Ground-state conditions on ⟨XX + YY⟩ for the spin-1/2 XY model in a field on the maple-leaf lattice with centred hexagons, J = (1, 0.5, 0.2, 0.3), h = 1.2

Spins 1/2 with Pauli matrices X, Y, Z sit on the infinite maple-leaf lattice with centred hexagons. Its 2D cell has seven sites (A1 to A6, B), and A5(0,−1) is A5 shifted by (0,−1) cells. Each cell's 21 bonds form four symmetry classes:
class 1, J₁ = 1: A1–A3, A1–A4, A2–A5(0,−1), A2–A6(0,−1), A3–A4, A5–A6 (making triangles)
class 2, J₂ = 0.5: A1–A2, A3–A6, A4–A5(1,0) (making dimers)
class 3, J₃ = 0.2: A1–A5(1,0), A1–A6(0,−1), A2–A3, A2–A4(−1,−1), A3–A5, A4–A6 (making hexagons)
class 4, J₄ = 0.3: A1–B(1,0), A2–B, A3–B, A4–B(1,1), A5–B, A6–B(1,1) (spokes, making six-arm stars)
H = Σ J (XᵢXⱼ + YᵢYⱼ) − h Σ Zᵢ counts each bond once, with h = 1.2. Bound t₁, the mean of ⟨XX + YY⟩ over the class-1 bonds, from both sides, for every periodic state that has the least energy per site, e.

Bounds and ranges are rounded outwards (lower ends down, upper ends up), and a tiny safety margin can shift even round values. Widths and percentages come from the printed numbers.

Let t₁, t₂, t₃, t₄ be the means of ⟨XX + YY⟩ over each class and m(A), m(B) those of ⟨Z⟩ over each letter's sites. Then e = (6/7)t₁ + (3/14)t₂ + (6/35)t₃ + (9/35)t₄ − (36/35)m(A) − (6/35)m(B). Averaged over spin rotations about z, a bond has ⟨XX⟩ = ⟨YY⟩ = t/2. A ground state is stationary, ⟨[H, O]⟩ = 0 for any local O. It is also stable, ⟨P†[H, P]⟩ ≥ 0, as no local operator P can lower its energy (Bratteli–Kishimoto–Robinson). Both conditions are linear in the state, so they survive averaging over symmetries.

Call A1 site 0 and its neighbours A3, A4, A2, A5(1,0), A6(0,−1), B(1,0) sites 1 to 6. Then
  [H, X₀]/2i = −1.2 Y₀ − Z₀Y₁ − Z₀Y₂ − 0.5 Z₀Y₃ − 0.2 Z₀Y₄ − 0.2 Z₀Y₅ − 0.3 Z₀Y₆
  [H, Y₀]/2i = 1.2 X₀ + Z₀X₁ + Z₀X₂ + 0.5 Z₀X₃ + 0.2 Z₀X₄ + 0.2 Z₀X₅ + 0.3 Z₀X₆
For P = aX₀ + ibY₀, stability reads a²(1.2 m(A) − t₁ − 0.25 t₂ − 0.2 t₃ − 0.15 t₄) + 2ab(−1.2) + b²(1.2 m(A) − t₁ − 0.25 t₂ − 0.2 t₃ − 0.15 t₄) ≥ 0 for all real a and b. In particular a = ±b gives 2.4 m(A) − 2t₁ − 0.5 t₂ − 0.4 t₃ − 0.3 t₄ − 2.4 ≥ 0 and 2.4 m(A) − 2t₁ − 0.5 t₂ − 0.4 t₃ − 0.3 t₄ + 2.4 ≥ 0.
Stationarity of Y₀X₁, with equivalent strings merged and A6 as site 7, A5 as site 8 and B as site 9, is
  −0.2 ⟨Y₀Z₁Y₃⟩ − 0.5 ⟨Y₀Z₁Y₇⟩ − 0.2 ⟨Y₀Z₁Y₈⟩ − 0.3 ⟨Y₀Z₁Y₉⟩ + 0.5 ⟨Z₀X₁X₃⟩ + 0.2 ⟨Z₀X₁X₄⟩ + 0.2 ⟨Z₀X₁X₅⟩ + 0.3 ⟨Z₀X₁X₆⟩ = 0.

Any state bounds e from above. These repeat a unit along the given cell vectors, perhaps with commuting or disjoint gates on top, so that interval arithmetic can evaluate them on the infinite lattice.
optimized unit | repeated by | e ≤
21 unentangled spins | (1,2) (1,−1) | −1.2498
21 spins with 63 commuting gates exp(−iθSᶻSᶻ), one a bond, in local axes | (1,2) (1,−1) | −1.2653
one 14-site and one 7-site cluster | (1,2) (1,−1) | −1.2706
one 14-site and one 7-site cluster joined by five 4-site gates | (1,2) (1,−1) | −1.2759

The matrix ⟨P†Q⟩ over any list of operators is positive semidefinite in every state. A ground state averaged over symmetries keeps its energy, so entries can be equated under translations and 6 point operations, and many vanish or coincide by spin symmetries and time reversal. Optimizing over the remaining entries, or moments, is a semidefinite program, whose dual certificate is verified in interval arithmetic. Lists are centred on A1 and B, with 1 included, and reach is the sum of an operator's sites' distances from the centre, in bonds. This positivity uses X, Y, Z to reach 2 (57+57); H's own bond strings to reach 4 (84+84); other Pauli strings on bonds to reach 2 (84+84). Stability uses X, Y, Z to reach 1 (21+21); bond strings to reach 1 (54+54). The equations come from those short products O of two listed operators whose commutator needs no new moment. Each row minimizes and maximizes t₁, and also e where no trial energy is assumed.
row | constraints | moments | equations | t₁ | width, of the possible 4 | e | seconds for t₁
1 | positivity, and e at most the unentangled state's | 1328 | 0 | −0.631 to −0.125 | 13% | ≥ −1.3266 | 4
2 | positivity, and e at most the best trial state's | 1328 | 0 | −0.606 to −0.193 | 10% | ≥ −1.3266 | 4
3 | positivity and stationarity, with no trial state | 1328 | 16 | −0.667 to 1.334 | 50% | −1.3260 to 1.9429 | 2
4 | row 3, and stability for P on one site | 1328 | 16 | −0.654 to 0.001 | 16% | −1.3260 to −1.1999 | 4
5 | row 3, and stability for sums of one-site operators | 1328 | 16 | −0.646 to −0.022 | 16% | −1.3260 to −1.1999 | 4
6 | row 5, with bond strings in those sums | 1486 | 47 | −0.628 to −0.044 | 15% | −1.3257 to −1.1999 | 7
7 | row 6 without stationarity | 1486 | 0 | −0.631 to −0.043 | 15% | −1.3263 to −1.1999 | 6
8 | row 6, and e at most the best trial state's | 1486 | 47 | −0.598 to −0.200 | 10% | ≥ −1.3257 | 7
9 | row 8 with longer lists | 3572 | 47 | −0.559 to −0.217 | 8.6% | ≥ −1.3051 | 50

Row 9 takes products of spins two steps apart to reach 2 (189+189) for positivity. The trial energy alone (row 2) leaves a window of 0.413, stability and stationarity alone (row 6) leave 0.584, and together (row 8) they leave 0.398. With no wavefunction at all, the conditions prove e ≤ −1.1999, which is weaker than even the unentangled state.

The rows' certificates aren't printed. Row 9 gives the best lower bound on e, and a trial state the best upper one. So −1.3051 ≤ e ≤ −1.2759, which is 0.0261 to 0.0553 below the unentangled state's −1.2498. Diagonalizing 14 sites with periods (1,2) (1,0) gives an uncertified −1.2765.
The result is −0.559 ≤ t₁ ≤ −0.217, from row 9. The unentangled state has −0.224, and the best trial state has −0.341. Row 8 also bounds other symmetry-averaged means:
mean | proved range
t₂ | −1.139 to −0.310
t₃ | −0.408 to 0.486
t₄ | −0.791 to −0.072
XX on A1–A6 (2 steps apart) | 0.056 to 0.431
XX on A1–B (2 steps apart) | 0.009 to 0.429
XX on A1–A1(1,0) (3 steps apart) | −0.620 to 0.292

At other fields, row 6 needs no trial state to give:
h | t₁ | e | width of e's range, relative to its lower end
0.45 | −0.667 to −0.249 | −1.0556 to −0.6529 | 38%
0.7 | −0.667 to −0.242 | −1.1145 to −0.7896 | 29%
0.95 | −0.667 to −0.166 | −1.2037 to −0.9580 | 20%
1.45 | −0.447 to 0.001 | −1.4838 to −1.4499 | 2.3%
1.7 | −0.001 to 0.001 | −1.7001 to −1.6999 | 0.012%
2.2 | −0.001 to 0.001 | −2.2001 to −2.1999 | 0.0091%